Using the spin of an open shell in a 2-RDM bound: 4 electrons in 6 orbitals of BeB⁺ at 2.85 Å

BeB⁺, with its nuclei 2.85 Å apart along z. We keep 4 electrons in 6 localized ROHF/cc-pVDZ orbitals of the triplet, and freeze the other 4. Filled in the mean field: 1 = s(B). Half filled: 2 = s(Be), 3 = px(B). Empty: 4 = py(B), 5 = px(Be), 6 = pz(B).

H = Σ h_pq E_pq + ½ Σ (pq|rs)(E_pq E_rs − δ_qr E_ps), where E_pq = a_p†a_q + b_p†b_q, and a and b annihilate up and down electrons. Our bounds are for this finite model, defined by these rounded integrals, with h_pq = h_qp, (pq|rs) = (qp|rs) = (rs|pq) and all others zero. All energies are in millihartree.
h11 = −1727, h22 = −1210, h33 = −1454, h44 = −1474, h55 = −1043, h66 = −1475, h12 = 54, h16 = 73, h26 = 60, h35 = 63
(11|11) = 443, (11|22) = 209, (11|33) = 425, (11|44) = 441, (11|55) = 200, (11|66) = 447, (22|22) = 369, (22|33) = 192, (22|44) = 188, (22|55) = 348, (22|66) = 196, (33|33) = 444, (33|44) = 416, (33|55) = 188, (33|66) = 421, (44|44) = 484, (44|55) = 179, (44|66) = 440, (55|55) = 356, (55|66) = 186, (66|66) = 499
(12|12) = 21, (13|13) = 86, (14|14) = 88, (15|15) = 6, (16|16) = 90, (23|23) = 7, (24|24) = 5, (25|25) = 72, (26|26) = 13, (34|34) = 23, (35|35) = 18, (36|36) = 24, (45|45) = 1, (46|46) = 25, (56|56) = 3
(11|12) = −42, (11|16) = −32, (11|26) = −25, (11|35) = −47, (22|12) = 36, (22|16) = −21, (22|26) = 29, (22|35) = 27, (33|12) = −48, (33|16) = −13, (33|26) = −27, (33|35) = −54, (44|12) = −53, (44|16) = −10, (44|26) = −30, (44|35) = −51, (55|12) = 34, (55|16) = −22, (55|26) = 29, (55|35) = 30, (66|12) = −51, (66|26) = −38, (66|35) = −51
(12|16) = −13, (12|26) = 14, (12|35) = 18, (13|15) = −14, (13|23) = −18, (13|25) = 16, (13|56) = −1, (14|24) = −20, (14|46) = 2, (15|23) = 6, (15|25) = 11, (15|36) = −2, (15|56) = 3, (16|26) = −19, (16|35) = −5, (23|25) = 10, (23|36) = −3, (23|56) = 3, (24|46) = −4, (25|56) = 11, (26|35) = 11, (34|45) = −5, (36|56) = −5

How cheaply can we narrow the window on the energy E of the lowest triplet, and how much comes from its spin alone? The variational 2-RDM (two-electron reduced density matrix) lower bound, or bootstrap, is a semidefinite program. Its unknowns are the one- and two-body moments (expectation values), and it minimizes ⟨H⟩ under conditions that the true state meets. The moments that it finds, the minimizer, need not be those of any state. They can be taken real, and averaged over spin rotations and the changes of orbitals' signs that leave H unchanged. For an open shell, averaging over rotations makes the program smaller but the bound weaker. We start with the sum rules ⟨N⟩ = 4, ⟨E_pq N⟩ = 4⟨E_pq⟩ and ⟨S²⟩ = 2, and with ⟨O†O⟩ ≥ 0 for every O that removes two electrons (the P condition), adds two (Q) or moves one (G). Our plan from the start is to take the state with Sz = S in place of the average over rotations. In the first step we compare that with some cheap conditions, and then we set a target for the gap. At each later step we try further conditions, going on to larger ones, up to a limit, if none gains much. We shortlist them by their results, and from that list keep the cheapest that meets the target, or else the cheapest that gains at least three quarters as much as the best.

For orbital 1, say, α1 = a1†a1, β1 = b1†b1, α1′ = 1 − α1, n1 = E11, q1 = n1 − 1, S1 is its spin, and z1, s1 and d1 project on zero, single and double occupation. A configuration lists the number of electrons in each orbital. The upper bound comes from a trial state, here the lowest triplet eigenvector, at −4360.967. Its main configurations, with their weights rounded down, are 211000 93.4%, 011200 1.9%, 011002 1.9%, 111001 0.81%, 210010 0.46%, 200011 0.46%. Numbers are computed in floating point unless they are called proved. Proved bounds are rounded outwards. Unproved energies and gains can be off by 1 in their last digit, as we round them so that they add up. Working uses the printed numbers, an expectation value given without working uses the unrounded moments, and a 0 may be a small number rounded.

Step 1. P, Q and G give −4389.060, which leaves a gap of 28.093. We show a few of the moments, rounded, in units of 10⁻³. We mostly pick ones that differ a lot from the trial state's, or that a test below depends on.
moment | meaning | trial state | minimizer
q3 | excess electrons in px(B) | −9 | −345
s3 | px(B) singly occupied | 987 | 622
z1 | s(B) empty | 41 | 100
q2n5 | excess electrons in s(Be) times electrons in px(Be) | −6 | −90
S1·S3 | spin correlation of s(B) and px(B) | 2 | 36
S2·S4 | spin correlation of s(Be) and py(B) | 0 | 48
E31² | a pair from s(B) to px(B) | −5 | −230
Against the trial state, the minimizer changes the terms of H that move no electrons by +22.32. Among the others, it saves most on moving a pair from s(B) to px(B) (−19.36), then a pair from s(B) to pz(B) (−7.39), then a pair from s(B) to py(B) (−6.29).

In this step we search separately for inequalities that involve the total spin, and reserve up to two numbered tests for them, even if other kinds of test promise more. To find the other numbered tests, we scan thousands of simple inequalities at the minimizer, and pick a few that it breaks, favouring short ones with a large estimated gain. For contrast, we sometimes add one that it meets.

(1) Let T = S1 + S4, the spin of s(B) and py(B), and R = S − T. They must couple to spin 1, so T·S = ½(S² + T² − R²) is 0 if T² = 0, and otherwise has these ranges: T² = ¾, −½ to 1; T² = 2, −1 to 2. So 4 T² − 3 T·S ≥ 0.
⟨T²⟩ = ⟨¾ s1 + ¾ s4 + 2 S1·S4⟩ = ¾(20) + ¾(127) + 2(17) ≈ 144
⟨T·R⟩ = ⟨S1·S2 + S1·S3 + S1·S5 + S1·S6 + S2·S4 + S3·S4 + S4·S5 + S4·S6⟩ = 12 + 36 + 12 + 6 + 48 + 19 + 10 + 9 = 152
With T·S = T² + T·R, ⟨4 T² − 3 T·S⟩ = ⟨T² − 3 T·R⟩ = 144 − 3(152) = −312, which is impossible. The trial state gives 12.

(2) While s(B) holds one electron, the other orbitals have spin ½ or 3/2, to make 1 in all. Then S1·S = ½(S² + S1² − (S − S1)²) is 1 or −½. So S1·S ≤ s1.
⟨S1·S⟩ = ⟨¾ s1 + S1·S2 + S1·S3 + S1·S4 + S1·S5 + S1·S6⟩ = ¾(20) + 12 + 36 + 17 + 12 + 6 = 98
⟨s1 − S1·S⟩ = 20 − 98 = −78, which is impossible. The trial state gives 4.

(3) X = q2 + n5, the electrons in s(Be) and px(Be) less 1, takes integer values, so X² ≥ X.
⟨X⟩ = ⟨q2 + n5⟩ = 132 + 97 = 229
⟨X²⟩ = ⟨1 + n5 − s2 + 2 d5 + 2 q2n5⟩ = 1000 + 97 − 842 + 2(11) + 2(−90) = 97
⟨½X(X − 1)⟩ = ½(97) − ½(229) = −66, which is impossible. The trial state gives 5.1.

Erdahl's T2 condition is ⟨O†O + OO†⟩ ≥ 0 for any sum O of products of a creator followed by two annihilators. The three-body terms cancel. T2′ extends T2 by letting each of its two squares add its own single annihilators, on any of the same orbitals, to O. Braces limit O to some orbitals. Three sets in braces give the orbitals for each of O's three factors. Doublet or quartet limits O to that spin.
A condition's cost is its number of Lagrange multipliers: one for an equation or inequality, and r(r + 1)/2 for each spin block with r rows, which makes 2034 for P, Q and G. Its least eigenvalue is that of its matrix at the current minimizer, in the moments' units, with a row for each distinct product of operators. Its gain is the rise in the bound when we add it and solve again.
Instead of averaging over rotations, we can take the member |ψ⟩ of the multiplet with Sz = S. Its up and down moments are then separate unknowns, the sum rules say that N↑ − 3, N↓ − 1 and S₊ = Σ a_p†b_p annihilate it, and each block has one change in Sz instead of one spin.
To search for good orbitals for a type of condition, we estimate the gains of many choices, solve with up to three of the most promising, and list the best. Other candidates may just take the orbitals of a numbered test. In all we solve with 17 conditions, and list 11.
condition | cost | least eigenvalue | gain
(2) alone | 1 | – | 2.998
(1) alone | 1 | – | 2.760
(3) alone | 1 | – | 5.269
(2) for every choice of orbitals | 6 | – | 12.549
(3) for every choice of orbitals | 15 | – | 5.272
(1) for every choice of orbitals | 15 | – | 8.270
T2′ on {1,2} | 81 | −31 | 0.826
T2′ on {1,6}†{1,2}{2,3,6} | 520 | −49 | 3.804
T2 on {1,3}†{1,2}{1,2,3,4,5,6} | 991 | −54 | 5.372
quartet T2 on {1,2,3,5,6} | 1275 | −1.9 | 0.013
P, Q and G for Sz = S | 5772 | – | 25.747
Taking Sz = S gains most in this table, but we put a low cap on the others' cost. Adding all of T1 instead, as defined below, would gain 8.777 at a cost of 2695. As planned, we take Sz = S from now on, and the gap falls to 2.346. We set a target of 0.3.

Step 2. The unit is now 10⁻⁴.
moment | meaning | trial state | minimizer
q3 | excess electrons in px(B) | −89 | −614
s3 | px(B) singly occupied | 9865 | 9309
α3 − β3 | spin density of px(B) | 9862 | 9296
α5 − β5 | spin density of px(Be) | 135 | 440
E21 | an electron from s(B) to s(Be) | 250 | 411

T1 is like T2, but for products of three annihilators. The negative eigenvalues of the whole T1 matrix, over spin orbitals, add up to −685 in those units, with most weight on products of the orbitals 225 (16%), 135 (8%), 115 (8%) and 246 (8%). Those of T2 add up to −3136, led by 6†15 (5%), 1†26 (4%), 3†22 (3%) and 1†15 (3%).

(4) X = β1′ + α2 − α3 − α4 − β6 takes integer values, so X(X − 1) ≥ 0.
⟨½X(X − 1)⟩ = ⟨α3 + α4 + β6 + β1′α2 − β1′α3 − β1′α4 − β1′β6 − α2α3 − α2α4 − α2β6 + α3α4 + α3β6 + α4β6⟩ = 9341 + 398 + 218 + 468 − 504 − 265 − 218 − 9265 − 368 − 207 + 128 + 179 + 11 = −84, which is impossible. The trial state gives 51. Mixing in 84/135 ≈ 62% of the trial state would repair it, so alone it can close at most that much of the gap.

Spin-resolved P, Q and G count only the part of O|ψ⟩ whose spin equals its Sz = M ≥ 0. With O′ = [S₊, O] and O″ = [S₊, O′], its squared norm is ⟨O†O⟩ − ⟨O′†O′⟩/(2M + 2) + ⟨O″†O″⟩/(2(2M + 2)(2M + 3)).
(5) O = 4 a3a5 + a1a6 leads to M = 0, and has O′ = 4 a5b3 + 4 b5a3 + a6b1 + b6a1 and O″ = −8 b5b3 − 2 b6b1.
⟨O†O⟩ = ⟨α6 − α1′α6 + 16 α3α5 + 8 a3†a5†a6a1⟩ = 559 − 258 + 16(5) + 8(−26) = 173
⟨O′†O′⟩ = ⟨α6 + β6 − β1′α6 − α1′β6 − 2 a1†b6†b1a6 + 16 β3α5 + 16 α3β5 − 32 a3†b5†b3a5 − 8 a5†b3†b6a1 + 8 a5†b3†b1a6 + 8 a3†b5†b6a1 − 8 a3†b5†b1a6⟩ = 559 + 218 − 339 − 198 − 2(−18) + 16(35) + 16(9) − 32(2) − 8(−14) + 8(31) + 8(0) − 8(−19) = 1428
⟨O″†O″⟩ = ⟨4 β6 − 4 β1′β6 + 64 β3β5 + 32 b3†b5†b6b1⟩ = 4(218) − 4(218) + 64(0) + 32(0) = 0
So the part with that spin has a squared norm proportional to 12⟨O†O⟩ − 6⟨O′†O′⟩ + ⟨O″†O″⟩ = 12(173) − 6(1428) + 0 = −6492, which is impossible. The trial state gives 998.

A triangle inequality says that the probabilities of an occupation pattern on three spin orbitals and of its opposite have a nonnegative sum. The Brillouin conditions are ⟨[H, E_pq]⟩ = 0, which holds in any eigenstate.
We solve with 14 conditions, and list 11.
condition | cost | least eigenvalue | gain
(4) alone | 1 | – | 0.131
(5) alone | 1 | – | 0.021
Brillouin conditions | 15 | – | 0.000
T2 on {3,5}†{2}{1,2} | 78 | −95 | 0.203
T1 on {2}{1,2}{3,5} | 78 | −119 | 1.483
T2 on {2,3} | 116 | −25 | 0.019
T1 on {1,2,3,5} | 620 | −120 | 1.530
all triangle inequalities | 880 | −23 | 0.085
spin-resolved Q | 906 | 0 | 0.000
spin-resolved P | 906 | −35 | 0.038
spin-resolved G | 3960 | −14 | 0.200
Nothing comes from the Brillouin conditions, since P, Q and G are the same in any orbitals, so that no rotation of the minimizer can lower its energy. We keep T1 on {2}{1,2}{3,5}, and the gap falls to 0.863.

Step 3.
moment | meaning | trial state | minimizer
q3 | excess electrons in px(B) | −89 | −348
s3 | px(B) singly occupied | 9865 | 9591
α3 − β3 | spin density of px(B) | 9862 | 9578
α4 − β4 | spin density of py(B) | 0 | 154
E53 | an electron from px(B) to px(Be) | 712 | 862

The negative eigenvalues of T1 add up to −276, led by 135 (12%), 125 (10%), 115 (10%) and 134 (8%). Those of T2 add up to −1631, led by 1†26 (4%), 6†15 (4%), 5†46 (4%) and 2†13 (3%).

(6) O = a3a5 leads to M = 0, and has O′ = a5b3 + b5a3 and O″ = −2 b5b3.
⟨O†O⟩ = ⟨α3α5⟩ = 1
⟨O′†O′⟩ = ⟨β3α5 + α3β5 − 2 a3†b5†b3a5⟩ = 30 + 27 − 2(10) = 37
⟨O″†O″⟩ = ⟨4 β3β5⟩ = 4(0) = 0
So the part with that spin has a squared norm proportional to 12⟨O†O⟩ − 6⟨O′†O′⟩ + ⟨O″†O″⟩ = 12(1) − 6(37) + 0 = −210, which is impossible. The trial state gives 167. So alone it can close at most 210/377 ≈ 56% of the gap.

(7) This tests a diagonal element of T2 on px(B) and px(Be), with u = b3†a3a5, writing (u,v) for ⟨u†v + vu†⟩.
(u,u) = ⟨α3β3′α5 + α3′β3α5′⟩ = ⟨β3 − α3β3 + α3α5 − β3α5⟩ = 37 − 31 + 1 − 30 = −23, which is impossible. The trial state gives 6.4.

We solve with 13 conditions, and list 9.
condition | cost | least eigenvalue | gain
(6) alone | 1 | – | 0.039
(7) for every choice of orbitals | 30 | – | 0.063
T1 on {1,3,5} | 92 | −13 | 0.013
T2 on {3,5} | 116 | −24 | 0.056
T2 on {1,2,3}†{5}{1,2,3} | 846 | −28 | 0.107
spin-resolved Q | 906 | 0 | 0.000
spin-resolved P | 906 | −31 | 0.091
T1 on {1,2}{2,5,6}{3,5,6} | 1280 | −26 | 0.239
spin-resolved G | 3960 | −22 | 0.180
The last addition has raised the gain of spin-resolved P from 0.038 to 0.091. We keep T1 on {1,2}{2,5,6}{3,5,6}, and the gap falls to 0.624.

Step 4.
moment | meaning | trial state | minimizer
q3 | excess electrons in px(B) | −89 | −326
s3 | px(B) singly occupied | 9865 | 9618
α3 − β3 | spin density of px(B) | 9862 | 9606
α4 − β4 | spin density of py(B) | 0 | 166
E53 | an electron from px(B) to px(Be) | 712 | 811
Against the trial state, the minimizer changes the terms of H that move no electrons by +1.49. Among the others, it saves most on moving an electron from px(B) to px(Be) (−0.57), then a pair from s(B) to px(B) (−0.57), then two electrons from s(B) and s(Be) to py(B) (−0.31).

The negative eigenvalues of T1 add up to −126, led by 134 (20%), 146 (14%), 115 (9%) and 135 (6%). Those of T2 add up to −1165, led by 1†26 (4%), 1†25 (3%), 2†13 (3%) and 6†25 (3%).

(8) O = 20 a3a5 − a1a2 leads to M = 0, and has O′ = −a2b1 − b2a1 + 20 a5b3 + 20 b5a3 and O″ = 2 b2b1 − 40 b5b3.
⟨O†O⟩ = ⟨α2 − α1′α2 + 400 α3α5 − 40 a3†a5†a2a1⟩ = 9795 − 423 + 400(1) − 40(−16) = 10412
⟨O′†O′⟩ = ⟨α2 + β2 − β1′α2 − α1′β2 − 2 a1†b2†b1a2 + 400 β3α5 + 400 α3β5 − 800 a3†b5†b3a5 + 40 a5†b3†b2a1 − 40 a5†b3†b1a2 − 40 a3†b5†b2a1 + 40 a3†b5†b1a2⟩ = 9795 + 87 − 438 − 6 − 2(35) + 400(30) + 400(17) − 800(8) + 40(9) − 40(−406) − 40(−4) + 40(−20) = 37728
⟨O″†O″⟩ = ⟨4 β2 − 4 β1′β2 + 1600 β3β5 − 160 b3†b5†b2b1⟩ = 4(87) − 4(87) + 1600(0) − 160(0) = 0
So the part with that spin has a squared norm proportional to 12⟨O†O⟩ − 6⟨O′†O′⟩ + ⟨O″†O″⟩ = 12(10412) − 6(37728) + 0 = −101424, which is impossible. The trial state gives 31024. So alone it can close at most 101424/132448 ≈ 77% of the gap.

(9) An orbital that is empty or doubly occupied acts as a spin ½ (Anderson's pseudospin), which adding a pair flips. W = ¼[(n2 − 1)(n3 − 1) − (E23² + E32²)] is a product of the pseudospins of s(Be) and px(B). It is ¼ or −¾ if neither is singly occupied, and otherwise 0. So W ≤ ¼(1 − s2).
⟨¼(1 − s2) − W⟩ = ⟨¼ α3 + ¼ β3 + ½ α2β2 − ¼ α2α3 − ¼ β2α3 − ¼ α2β3 − ¼ β2β3 + a3†b3†b2a2⟩ = ¼(9640) + ¼(34) + ½(20) − ¼(9544) − ¼(64) − ¼(15) − ¼(0) + (−17) = 5.75, so it holds. The trial state gives 12.8.

We can ask that a few orbitals have a positive reduced density matrix, with only the electron numbers and spins that the other orbitals can complete. Its higher moments are new unknowns, shared with any other condition on those orbitals.
We solve with 20 conditions, and list 12. From a long list like this one we also drop some at random, but never the best of all.
condition | cost | least eigenvalue | gain
(8) alone | 1 | – | 0.063
Brillouin conditions | 15 | – | 0.000
density matrix of {2,3} | 21 | – | 0.000
density matrix of {2,3,5} | 116 | – | 0.123
T2 on {3,5} | 116 | −23 | 0.068
T1 on {1,2,4,6} | 620 | −14 | 0.030
T2 on {1,2,3}†{5}{1,2,3} | 846 | −28 | 0.112
spin-resolved P | 906 | −26 | 0.098
spin-resolved Q | 906 | 9.1 | 0.000
T1 on {4}{1,2,3,6}{2,3,5,6} | 1232 | −27 | 0.033
T2 on {1,2,6}†{3,5}{1,2,6} | 3312 | −47 | 0.210
spin-resolved G | 3960 | −25 | 0.155
We keep T2 on {1,2,6}†{3,5}{1,2,6}, and the gap falls to 0.414.

Step 5.
moment | meaning | trial state | minimizer
q3 | excess electrons in px(B) | −89 | −279
s3 | px(B) singly occupied | 9865 | 9671
α3 − β3 | spin density of px(B) | 9862 | 9659
α4 − β4 | spin density of py(B) | 0 | 130
E53 | an electron from px(B) to px(Be) | 712 | 776

The negative eigenvalues of T1 add up to −44, led by 115 (17%), 125 (10%), 235 (8%) and 135 (7%). Those of T2 add up to −590, led by 4†14 (6%), 3†35 (3%), 4†44 (3%) and 5†46 (3%).

(10) X = α3 + α5 − β3 − β6 takes integer values, so X(X − 1) ≥ 0.
⟨½X(X − 1)⟩ = ⟨β3 + β6 − α3β3 + α3α5 − β3α5 − α3β6 + β3β6 − α5β6⟩ = 31 + 214 − 25 + 8 − 27 − 206 + 0 − 7 = −12, which is impossible. The trial state gives 6.4.

We solve with 16 conditions, and list 12.
condition | cost | least eigenvalue | gain
Brillouin conditions | 15 | – | 0.000
(10) for every choice of orbitals | 120 | – | 0.010
density matrices of {1,3,5}, {2,3,5}, {3,4,5} and {3,5,6} | 464 | – | 0.094
all triangle inequalities | 880 | −13 | 0.013
spin-resolved Q | 906 | 3.8 | 0.000
spin-resolved P | 906 | −18 | 0.028
T2 on {3,4,5} | 1422 | −14 | 0.015
T1 on {1,2,3,5,6} | 2660 | −6.7 | 0.050
spin-resolved G | 3960 | −7.6 | 0.059
T2 on {1,2,4,6}†{1,2,4}{1,4,6} | 7080 | −6.4 | 0.018
all of T1 | 8610 | −15 | 0.123
T2′ on {1,2,4,5}†{1,4,6}{4,5,6} | 8790 | −8.6 | 0.033
We keep all of T1, and the gap falls to 0.291.

That meets the target. All three spin-resolved conditions, in place of our additions, would leave 2.120. Leaving out each addition in turn would lose 0.000, 0.000, 0.107 and 0.123. So T1 on {1,2}{2,5,6}{3,5,6}, the costliest that the target can spare, could now be dropped, which would save 1280 and leave a gap of 0.291. For comparison, P, Q and G for Sz = S would leave 0.398 with all of T1 at a cost of 8610, or 0.001 with all of T2′ at a cost of 109632.

For the conditions that we kept, the Lagrange multipliers write H as a constant plus terms with nonnegative expectation values (a sum-of-squares certificate, too long to print). Rounding them and the trial state, checking in exact arithmetic and rounding the result outwards proves −4361.258 ≤ E ≤ −4360.967.
Evaluating the certificate in the trial state shows where the remaining gap is, rounded so as to add up: 0.021 in P, 0.111 in G, 0.001 in T1 on {1,2}{2,5,6}{3,5,6}, 0.050 in T2 on {1,2,6}†{3,5}{1,2,6} and 0.108 in all of T1. The other conditions have under 0.001 each.